Exactly solvable pieces for the spin-3/2 Heisenberg model on a bond-depleted body-centred cubic lattice, J = (1, 1, 1)

Spins 3/2 sit on an infinite body-centred cubic lattice with 1/3 of its bonds removed. Its 3D cell has three sites (A1, A2, B), and A2(1,1,0) is A2 shifted by (1,1,0) cells. Each cell's eight bonds form three symmetry classes:
class 1, J₁ = 1: A1–A2, A1–A2(1,1,0) (making chains)
class 2, J₂ = 1: A1–B, A1–B(1,−1,0), A2–B(0,0,−1), A2–B(1,−1,−1) (making one-dimensional strands)
class 3, J₃ = 1: A1–A2(1,0,0), A1–A2(0,1,0) (making chains)
H = Σ J Sᵢ·Sⱼ counts each bond once, with ħ = 1. Bound the ground-state energy per site, e.

Decimal bounds are rounded outwards (lower ones down, upper ones up). Gaps and percentages come from the printed numbers.

Let cₖ be the mean of ⟨S·S⟩ over class k. The classes have 2/3, 4/3 and 2/3 bonds per site, so e = (2/3)c₁ + (4/3)c₂ + (2/3)c₃. An operator inequality on a small piece, averaged over its symmetry copies, constrains c₁, c₂ and c₃ in any state. Minimizing e under such constraints gives a lower bound. A piece's sites are numbered as listed, and a sum of spins shares its letter with its quantum number.

Single bonds allow −15/4 ≤ c₁, c₂, c₃ ≤ 9/4, so e ≥ −10, with the optimum c = (−15/4, −15/4, −15/4).

Stars.
(a) On the four-arm star {B, A1, A2(0,0,1), A1(−1,1,0), A2(−1,1,1)}, K = S₂+S₃+S₄+S₅ and T = S₁+K give S₁·K = (1/2)T(T+1) − (1/2)K(K+1) − 15/8, with minimum −21/2 at (K, T) = (6, 9/2) (next −9 at (5, 7/2), then −15/2 at (4, 5/2)). Its four bonds of class 2 give 4c₂ ≥ −21/2, which the last optimum's −15 violates.
(b) On the six-arm star {A1, A2, B, A2(1,0,0), A2(0,1,0), A2(1,1,0), B(1,−1,0)}, K = S₂+…+S₇ and T = S₁+K give S₁·K = (1/2)T(T+1) − (1/2)K(K+1) − 15/8, with minimum −15 at (K, T) = (9, 15/2) (next −27/2 at (8, 13/2), then −12 at (7, 11/2)). Its bonds 1–2, 1–6 (class 1), 1–3, 1–7 (class 2) and 1–4, 1–5 (class 3) give 2c₁ + 2c₂ + 2c₃ ≥ −15, which the last optimum's −45/2 violates.
By (a) and (b), e = (1/6)(4c₂) + (1/3)(2c₁ + 2c₂ + 2c₃) ≥ −7/4 − 5 = −27/4, now at c = (−21/8, −21/8, −9/4).

Complete multipartite pieces.
(c) On the square {A1, A1(1,0,0), A2(1,0,0), A2(1,1,0)} (opposite corners first), K = S₁+S₂, L = S₃+S₄ and T = K+L give K·L = (1/2)T(T+1) − (1/2)L(L+1) − (1/2)K(K+1), with minimum −12 at (K, L, T) = (3, 3, 0) (next −11 at (3, 3, 1)). Its bonds 1–4, 2–3 (class 1) and 1–3, 2–4 (class 3) give 2c₁ + 2c₃ ≥ −12, which the last optimum's −39/4 satisfies.
They gain nothing, as c = (−21/8, −21/8, −9/4) still satisfies all 3 inequalities kept for these pieces. The others are 4c₂ ≥ −12, from equal weights on the square {A1, A2(0,0,1), B, B(1,−1,0)} (opposite corners first); and 2c₂ + 2c₃ ≥ −12, from equal weights on the square {A1, A1(1,−1,0), A2(1,0,0), B(1,−1,0)} (opposite corners first).

Trial states give upper bounds.
Put A2 and B down and A1 up, reversing with each step along the third axis. Then 2 of 2, 4 of 4 and 2 of 2 bonds are antiparallel, so c = (−9/4, −9/4, −9/4) and e ≤ −6.
On each antiparallel bond, with i up and j down, now apply exp(−2iθ SˣᵢSʸⱼ), and write s = sin θ, u = cos θ. These gates commute, and a partner of spin S shortens a site's mean spin by u^(2S). Summing 2S over a site's partners gives m = 18 (A1, A2) and 12 (B). With g = uᵐ⁻¹, a gated bond's ⟨S·S⟩ is multiplied by gᵢgⱼ + s(gᵢ + gⱼ):
  c₁ = −(9/4)u³⁴ − (9/2)su¹⁷
  c₂ = −(9/4)u²⁸ − (9/4)su¹¹ − (9/4)su¹⁷
  c₃ = −(9/4)u³⁴ − (9/2)su¹⁷
At s = 0.06, c ≈ (−2.3780, −2.4025, −2.3780) and e ≤ −6.3740.

Each row keeps the pieces above it, except in the last column. Gaps run from the exact fractions above to the −6.3740 of the gated state, relative to its magnitude.
pieces added | inequalities kept for these pieces (the strongest for each left side) | e ≥ | gap | e ≥ from these and single bonds
single bonds | 6 | −10.0000 | 57% | −10.0000
stars | 16 | −6.7500 | 5.9% | −6.7500
complete multipartite pieces | 3 | −6.7500 | 5.9% | −8.0000
The last column also rests on:
  for complete multipartite pieces, e = (1/3)(2c₁ + 2c₃) + (1/3)(4c₂) ≥ −4 − 4 = −8
Of the inequalities kept in all rows together, 14 aren't printed above, as no bound in the table needs them.

So −6.7500 ≤ e ≤ −6.3740. The gated state leaves slack 0.8900 in (a) and 0.6830 in (b). Multiplied by 1/6 and 1/3, that is 39% and 61% of the gap of 0.3760. With e ≤ −6.3740, single bonds and the lettered inequalities force c₁ ≤ −0.561; −2.625 ≤ c₂ ≤ −2.061; c₃ ≤ −0.561.

Varying J₃ alone also uses:
  2c₁ + 2c₂ ≥ −21/2, from equal weights on the four-arm star {A1, A2, B, A2(1,1,0), B(1,−1,0)}
  2c₂ + 2c₃ ≥ −21/2, from equal weights on the four-arm star {A1, B, A2(1,0,0), A2(0,1,0), B(1,−1,0)}
The bound is then a broken line:
J₃ | optimal c | e ≥
0 to 1 | (−21/8, −21/8, −9/4) | −21/4 − (3/2)J₃
1 to 2 | (−9/4, −21/8, −21/8) | −5 − (7/4)J₃